Rydberg blockade on a king's graph with vacancies (9 atoms), at detuning Δ = 1

9 atoms sit on a square grid of spacing 1 (dots are empty):
  1  2  .  3
  .  4  5  .
  6  7  8  9
A radius of 1.6 blockades 15 pairs: 1–2, 1–4, 2–4, 2–5, 3–5, 4–5, 4–6, 4–7, 4–8, 5–7, 5–8, 5–9, 6–7, 7–8, 8–9. No such pair may be doubly excited. In units of half the Rabi frequency, H = −Σ σˣᵢ − Δk on the allowed configurations, where k counts excited atoms and Δ = 1. Bound the lowest energy E₀.

Bounds, including those on Hψ/ψ, ⟨k⟩ and the cliques' levels, are rounded outwards (lower ones down, upper ones up). Widths come from the printed bounds.

Keeping the blockade only inside the cliques {1,2,4}, {3}, {5,8,9}, {6,7} enlarges the space, which can only lower the energy. Each clique is then a superatom whose drive grows as √size, with lowest level −(1 + √(1 + 4×3))/2 > −2.303, −(1 + √(1 + 4×2))/2 = −2 and −(1 + √(1 + 4×1))/2 > −1.619, so E₀ ≥ −2×2.303 − 2 − 1.619 = −8.225.

Off-diagonal elements are ≤ 0, so E₀ ≥ min Hψ/ψ for any ψ > 0 (Barta). The N(k) configurations with k excitations leave at most F(k) atoms free to be excited. Take ψ = 0.87ᵏ. Then Hψ/ψ (last column) is lowest for an excited set that leaves the most free:
k | N | such a set | its free atoms | F | −k/0.87 − k − 0.87F ≥
0 | 1 | {} | {1…9} | 9 | −7.83
1 | 9 | {3} | {1,2,4,6,7,8,9} | 7 | −8.24
2 | 21 | {3,9} | {1,2,4,6,7} | 5 | −8.65
3 | 19 | {1,3,6} | {8,9} | 2 | −8.19
4 | 6 | {1,3,6,8} | {} | 0 | −8.6
So this ψ gives E₀ ≥ −8.65. From above, ψ = 1.2ᵏ weights the rows by N×1.44ᵏ ≈ 1, 13.0, 43.5, 56.7, 25.8. The unrounded weights give ⟨k⟩ ≥ 2.6667, so E₀ ≤ −(1 + 2/1.2)⟨k⟩ ≤ −7.11.

Now let ψ be any function of k. Barta gives E₀ ≥ −8.41 if every ratio r(k) = ψ(k+1)/ψ(k) has F(k)r(k) ≤ 8.41 − k − k/r(k−1). Rounding each down:
  r(0) = 8.41/9 → 0.934
  r(1) = (8.41 − 1 − 1/0.934)/7 → 0.905
  r(2) = (8.41 − 2 − 2/0.905)/5 → 0.84
  r(3) = (8.41 − 3 − 3/0.84)/2 → 0.919
and finally 8.41 − 4 − 4/0.919 ≈ 0.057 ≥ 0. This is a tridiagonal eigenproblem with squared off-diagonals (k+1)F(k) = 9, 14, 15, 8. Rayleigh's upper bound replaces F(k) by its mean (k+1)N(k+1)/N(k), giving 9, 2²×21/9 ≈ 9.33, 3²×19/21 ≈ 8.14, 4²×6/19 ≈ 5.05.

Or each excited atom brings its own factor:
atoms | neighbours | factor | true occupation ≈
3 | 3: {5} | 1.39 | 0.71
1 | 1: {2,4} | 0.95 | 0.33
6 | 6: {4,7} | 0.99 | 0.46
9 | 9: {5,8} | 1.02 | 0.48
2 | 2: {1,4,5} | 0.95 | 0.31
7 | 7: {4,5,6,8} | 0.92 | 0.18
8 | 8: {4,5,7,9} | 0.94 | 0.17
4 | 4: {1,2,5,6,7,8} | 0.32 | 0.01
5 | 5: {2,3,4,7,8,9} | 0.36 | 0.01
Of the 56 configurations, none is worse than the first of these three:
  {2,3,6,8} excited, none free: −4 − 1/0.95 − 1/1.39 − 1/0.99 − 1/0.94 ≥ −7.846
  {1,3,6,8} excited, none free: −4 − 1/0.95 − 1/1.39 − 1/0.99 − 1/0.94 ≥ −7.846
  {1,5,6} excited, none free: −3 − 1/0.95 − 1/0.36 − 1/0.99 ≥ −7.841
So E₀ ≥ −7.846, against −8.65 with one factor.

Barta's and Rayleigh's bounds, each optimized separately, with parameters counted after symmetry and widths relative to the 3.488 that driving provably gains below −4:
  ψ(k), from the two tridiagonal eigenvalues (4 parameters): [−8.4001, −7.1370], 36%
  a factor per excited atom (9 parameters): [−7.8409, −7.4720], 11%
  × a function of k (12 parameters): [−7.7241, −7.4735], 7.2%
  × a factor per free atom (17 parameters): [−7.5614, −7.4869], 2.1%
  × pair factors at distance 2 in the blockade graph (31 parameters, 0.1 s): [−7.5369, −7.4873], 1.4%
  eigenvector (all 56 configurations): [−7.4881, −7.4880]

Elsewhere ψ(k) gives [−2.03, −1.85] at Δ = −4, [−6.13, −4.98] at Δ = 0, [−11.21, −10.10] at Δ = 2 and [−80.40, −80.25] at Δ = 20. For large Δ the ends approach −4Δ − 8/Δ and −4Δ − 5.05/Δ.